The C3–C4 spin correlation in the heptatrienyl radical from energy bounds alone

The heptatrienyl radical, C₇H₉, is the planar all-trans zigzag CH₂–CH–CH–CH–CH–CH–CH₂, numbered 1 to 7 in that order. Its chain bonds lie in the yz plane at ±30° to +y, with the even atoms towards +z, and all its angles are 120°. Its bonds, and their symmetric copies, are C1–C2 = 1.36, C2–C3 = 1.43, C3–C4 = 1.40 and C–H = 1.09 Å. Ĥ is the Coulomb Hamiltonian of 7 π electrons (44 more are frozen) in 7 orbitals: π₁² π₂² π₃² π₄¹ of Hartree–Fock (ROHF) in cc-pVDZ, and the 3 virtual π combinations closest to the STO-3G space. Its rounded integrals define a finite-basis problem, not the continuum one. Energies are in mEh, with totals counted from E(ROHF) = −270.245 Eh. The spin-averaged Fock levels are π₁ −466 (25% on C4), π₂ −407 (25% each on C2 and C6), π₃ −324 (25% on C4), π₄ −96 (37% each on C3 and C5), π₅ 225 (26% on C4), π₆ 339 (25% each on C2 and C6) and π₇ 415 (24% on C4). Percentages are uncertified weights of orbitals on atoms and, below, of vectors in excitations i → a of the ROHF determinant (only the largest are listed).

ψ is the lowest of 392 ²A₂ states (in C₂v), and A is the C3–C4 spin correlation, the scalar product of the π spins on the two atoms, averaged over its C₂v images. Operators are projected on these states. Atomic orbitals are the valence STO-3G functions, projected on the active orbitals and Löwdin-orthogonalized. Enclose ⟨A⟩ in ψ from the concavity of the lowest energy of Ĥ + λA, using a sharp floor under the second level and these trial states, found anew at each λ in fixed orbitals: Ritz vectors in the Hartree–Fock determinant's Krylov spaces. Bounds are rounded outwards. Widths are taken from the printed bounds; other table entries, intermediate steps and diagnostics use unrounded values.

As exceptions, the worked example's bounds on ⟨A⟩, its δ, each λ* and ratios quoted in the text come from the printed numbers. The Ritz bound U is rounded up, and Temple's L down.

The ROHF value is −0.169. A's spectrum lies between A₋ = −0.5 and A₊ = 0.25. With ψ as a trial state, the lowest ²A₂ level of Ĥ + λ(A + 0.17) obeys E₀(λ) ≤ E₀(0) + λ(⟨A⟩ + 0.17). So ⟨A⟩ is enclosed by a Ritz bound U ≥ E₀(0) and Temple's L = E − σ²/(β − E) ≤ E₀(±λ), where E and σ are a trial state's mean energy and spread. β is the second level (at λ = 0, 41% π₂ → π₄) rounded down, and is proved by an untimed Cholesky factorization after lifting the lowest state. λ is in mEh.

Krylov 6 (6 functions) has U = −88.768. At λ = 100, L = −99.3545 − 11.568²/(70 + 99.3545) ≈ −100.145, so ⟨A⟩ ≥ −0.17 + (−100.145 + 88.768)/100 ≈ −0.284. At λ = −100, L = −80.0399 − 12.486²/(86 + 80.0399) ≈ −80.979, so ⟨A⟩ ≤ −0.17 + (−88.768 + 80.979)/100 ≈ −0.247.
λ | E | σ | β | L | ⟨A⟩
−500 | −65.371 | 16.9 | 90 | −67.205 | ≤ −0.213
−200 | −73.256 | 13.2 | 91 | −74.324 | ≤ −0.242
−100 | −80.040 | 12.5 | 86 | −80.979 | ≤ −0.247
−50 | −84.166 | 12.2 | 83 | −85.055 | ≤ −0.244
−20 | −86.871 | 12.0 | 81 | −87.734 | ≤ −0.221
0 | −88.769 | 11.9 | 79 | −89.618 | –
20 | −90.740 | 11.8 | 77 | −91.577 | ≥ −0.311
50 | −93.835 | 11.7 | 74 | −94.656 | ≥ −0.288
100 | −99.355 | 11.6 | 70 | −100.145 | ≥ −0.284
200 | −111.699 | 11.4 | 58 | −112.460 | ≥ −0.289
500 | −158.186 | 11.4 | 14 | −158.938 | ≥ −0.311

Summed over excited states, the uncertified curvature −E₀″(0) is χ = 2×0.0628²/338 (13% π₁ → π₅) + 2×0.0913²/428 (47% π₃ → π₅) + 2×0.0662²/513 (56% π₁ → π₅) + 2×0.0640²/696 (11% π₃² → π₅²) + … ≈ 0.000185. If the uncertainty δ = U − L(0) = 0.850 and χ stayed constant, ±λ would give a width of 2δ/λ + χλ, which is least, 0.035, at λ* = √(1.700/0.000185) ≈ 96. Of the actual 0.037, rounding aside, about 52% comes from curvature, 31% from the errors of L and the rest from the error of U.

For each trial space, trying round λ in a range set by λ*, the excitation gap and A's spread, and with the width in units of 0.0981, the distance from ROHF's −0.1685 to the uncertified true −0.2666:
trial | dimension | ms each | δ | λ* | best λ tried | lower | upper | width
ROHF | 1 | <0.1 | 710 | 2800 | 200, −500 | A₋ | A₊ | 7.6
Krylov 2 | 2 | 0.5 | 77 | 910 | ±500 | A₋ | −0.12 | 3.9
Krylov 4 | 4 | 0.7 | 5.9 | 250 | ±200 | −0.317 | −0.219 | 1.0
Krylov 6 | 6 | 0.9 | 0.85 | 96 | ±100 | −0.284 | −0.247 | 0.38
Krylov 8 | 8 | 1 | 0.26 | 53 | ±50 | −0.277 | −0.256 | 0.21
Krylov 12 | 12 | 2 | 0.0014 | 3.9 | ±5 | −0.2674 | −0.2658 | 0.016

From Krylov 6 to Krylov 12, δ shrinks 610-fold and the width 23-fold. The ROHF value, −0.168502, is first excluded by Krylov 4, and Krylov 12 proves that correlation in this space lowers ⟨A⟩ by 0.0972 to 0.0989. ⟨A⟩ is negative, as Krylov 2 is the first to prove. Since separable states of two orbitals cannot go below −1/4, these two are entangled.

Varying C2–C3, with new orbitals but λ kept near its best value above, Krylov 12 gives:
C2–C3 | ROHF value | β − U | δ | λ | lower | upper
1.30 Å | −0.158 | 180 | 0.0027 | ±5 | −0.2461 | −0.2440
1.43 Å | −0.169 | 168 | 0.0014 | ±5 | −0.2674 | −0.2658
1.60 Å | −0.177 | 170 | 0.00075 | ±2 | −0.2848 | −0.2836
1.70 Å | −0.18 | 176 | 0.00051 | ±2 | −0.29103 | −0.29015

So ⟨A⟩ falls at each step from 1.30 Å to 1.70 Å.